The scattering parameter of the potential sech²(r)/r in two dimensions, |m| = 1, bounded by its Born series

In the continuum in two dimensions, H = −∇² + g v(r) (ħ = 1, mass ½), with v(r) = sech²(r)/r. At zero energy and |m| = 1 the radial function R approaches r − a/r. How tightly do N Born terms confine a at g = 6 and g = −3.9, and what changes with |m| = 2?

Bounds are rounded outwards (lower ones down, upper ones up), as is the limit on the eigenvalues x, but coefficients in formulas go to the nearest. Percentages, except shares of μ, come from the printed numbers.

In the Born series a = m₀g − m₁g² + m₂g³ − …, each order inserts v and the zero-energy Green function min(r, s)/(2 max(r, s)) once more. Piecewise Taylor polynomials enclose these nested integrals in 0.6 s:

m₀ = ∫ r³ v dr/2 ≈ 0.4112335
m₁ ≈ 0.06465993, m₂ ≈ 0.01364065, m₃ ≈ 0.003079282, m₄ ≈ 0.0007093567, m₅ ≈ 0.0001645126, m₆ ≈ 0.00003824274

These are moments of a positive measure μ on the eigenvalues x of the Birman–Schwinger kernel K = √v (−∇²)⁻¹ √v, and a = ∫ g dμ/(1 + gx). Here Tr K ≈ 0.50000 and Tr K³ ≈ 0.013340, which exceeds each x³, so 0 < x < 1/4.2. For g > −4.2, Jensen's inequality for dμ shows that 0.411234g/(1 + 0.157234g) is below a for repulsion and above it for attraction. For x dμ it gives a ≤ 0.411234g − 0.0646599g²/(1 + 0.210960g). For (1 − 4.2x)dμ, whose mean is (m₁ − 4.2m₂)/(m₀ − 4.2m₁) ≈ 0.0527645, it gives a ≥ 0.179424g/(1 + 0.0527645g) + 0.231809g/(1 + 5g/21). With m₀m₂ − m₁² ≈ 0.0014286, m₀m₃ − m₁m₂ ≈ 0.00038430 and m₁m₃ − m₂² ≈ 0.000013039, the two-point Gauss rule sharpens the first formula to (0.411234g + 0.0459648g²)/(1 + 0.269007g + 0.00912698g²). Decimals are shown rounded, while these formulas, the Born sums and the bounds use unrounded ones. The tables use such rules for N moments, fixing nodes at the ends of the range as needed (Radau, Lobatto), and gaps are relative to a as found by direct integration.

At g = 6 the series diverges, its radius being below m₁/m₂ ≈ 4.740:
N | Born sum | lower | upper | gap
1 | 2.467 | 1.01 | 2.47 | 104%
2 | 0.1396 | 1.26 | 1.51 | 18%
3 | 3.086 | 1.390 | 1.441 | 3.6%
4 | −0.9047 | 1.4008 | 1.4100 | 0.65%
5 | 4.611 | 1.4033 | 1.40524 | 0.14%
6 | −3.064 | 1.404631 | 1.40493 | 0.021%
7 | 7.641 | 1.404653 | 1.4046793 | 0.0019%
Direct integration (uncertified) gives 1.4046752, so the upper bound has 58% of the slack at N = 4.

At g = −3.9 the sector has no bound state, since 3.9 < 4.2:
N | Born sum | lower | upper | gap
1 | −1.604 | −22.5 | −1.6 | 190%
2 | −2.587 | −15.4 | −4.1 | 103%
3 | −3.396 | −13.6 | −7.1 | 59%
4 | −4.109 | −13.1 | −10.08 | 27%
5 | −4.749 | −12.6 | −10.86 | 16%
6 | −5.328 | −11.80 | −11.002 | 7.2%
7 | −5.853 | −11.14 | −11.01400 | 1.1%
Direct integration (uncertified) gives −11.01496, so the four-term sum misses by 63% and the Gauss rule by 8.5%.

With |m| = 2, R approaches r² − a/r²:
m₀ = ∫ r⁵ v dr/4 ≈ 0.7102746
m₁ ≈ 0.01705881, m₂ ≈ 0.0008905151, m₃ ≈ 0.00005808172
Now Tr K ≈ 0.25000 and Tr K² ≈ 0.0088566, so 0 < x < 1/10.6. For g > −10.6, 0.624754g/(1 + 0.0143910g) + 0.0855203g/(1 + 5g/53) ≤ a ≤ 0.710275g − 0.0170588g²/(1 + 0.0522027g). At g = 6 that is 3.7782 ≤ a ≤ 3.7941, around the integrated 3.78690, a gap of 0.42% instead of 3.6%. The Gauss rule (0.710275g + 0.0371473g²)/(1 + 0.0763171g + 0.000579161g²) gives a ≥ 3.78626. Numerically, the largest x is 1/13.07 instead of 1/4.296, and its share of μ 16% instead of 58%.